The one-dimensional soft-Coulomb model of H₂

Two electrons on a continuous line repel by w(r) = 1/√(r² + 2.25), in atomic units. Fixed nuclei of charges 1 and 1 at x = −1 and 1 attract each with v(x) = −1/√((x + 1)² + 2.25) − 1/√((x − 1)² + 2.25). E is the lowest triplet. Nuclear repulsion is not included.

Bounds, including those on v and orbital energies, are rounded outwards (lower ones down, upper ones up). Gaps come from the printed numbers.

Cutting the line at ±14 with Neumann conditions can only lower E, and v ≥ −0.143 outside. With one or two electrons out there, their repulsion dropped and the rest bounded as below, the energy is at least −0.945 − 0.143 = −1.088 or −2 × 0.143 = −0.286. So a lower bound for |x| < 14 holds on the whole line, up to −1.088.

At the nuclei, v(1) = −1/√6.25 − 2/3 = −1.067. Inside the cuts, orbitals 1 to 8 have energies of at least −0.945, −0.623, −0.395, −0.272, −0.198, −0.157, −0.117, −0.055. Dropping w gives E ≥ −0.945 − 0.623 = −1.568.

A preliminary trial state gives E ≤ −1.25. Bazley's inequality w ≥ P[P(w + c)⁻¹P]⁻¹P − c holds for any projection P and shift c > 0. If P keeps the orbital products with energy under the cutoff −1.25 + c, all others stay at or above −1.25, and a finite matrix gives the bound. For the orbitals (1,2) alone, ⟨w⟩ ≈ 0.406 − 0.074 ≈ 0.332 would become 1/2.463 − 0.1 ≈ 0.306 at c = 0.1. The cutoff −1.15 keeps (1,2), (1,3) and (1,4), where 1/(w + 0.1) ≈ [[2.463, 0, 0.283], [0, 2.822, 0], [0.283, 0, 3.512]]. From unrounded entries and orbital energies, H becomes [[−1.2575, 0, −0.0331], [0, −1.0847, 0], [−0.0331, 0, −1.0290]], which gives −1.263. The best trial state's main configurations in the first eight orbitals have these uncertified weights.
orbitals | energy | in that matrix's lowest state | in the best trial state (hard-wall orbitals)
(1,2) | −0.945 − 0.623 = −1.568 | 0.9803 | 0.9540
(1,4) | −0.945 − 0.272 = −1.217 | 0.0197 | 0.0235
(2,3) | −0.623 − 0.395 = −1.018 | left out | 0.0182
(1,6) | −0.945 − 0.157 = −1.102 | left out | 0.0016
(2,5) | −0.623 − 0.198 = −0.821 | left out | 0.0008
(1,8) | −0.945 − 0.055 = −1.000 | left out | 0.0005
(3,4) | −0.395 − 0.272 = −0.667 | left out | 0.0004
all others | – | under 0.0005 | 0.0010

Rayleigh–Ritz with walls at ±14 gives upper bounds, and gaps are relative to w's effect, 0.313.
c | cutoff | Neumann states | lower | upper | gap | time
0.1 | −1.15 | 3 | −1.263 | −1.242 | 6.7% | 80 ms
0.3 | −0.95 | 8 | −1.2570 | −1.2531 | 1.2% | 60 ms
0.7 | −0.55 | 21 | −1.2558 | −1.2546 | 0.38% | 90 ms
1.5 | 0.25 | 68 | −1.25552 | −1.25535 | 0.054% | 0.098 s
3 | 1.75 | 165 | −1.255481 | −1.255462 | 0.0061% | 0.13 s
So −1.255481 ≤ E ≤ −1.255462. Removing one electron leaves H₂⁺ in [−0.94500, −0.94499], costing 0.310462 to 0.310491.

Moving the two nuclei gives:
distance | nuclear repulsion | that plus E
1 | w(1) = 0.5547 | [−0.73907, −0.73906]
1.5 | w(1.5) = 0.4714 | [−0.80489, −0.80488]
2 | w(2) = 0.4000 | [−0.855481, −0.855462]
2.5 | w(2.5) = 0.3430 | [−0.89032, −0.89031]
3.5 | w(3.5) = 0.2626 | [−0.92758, −0.92757]
The total falls at each step outwards.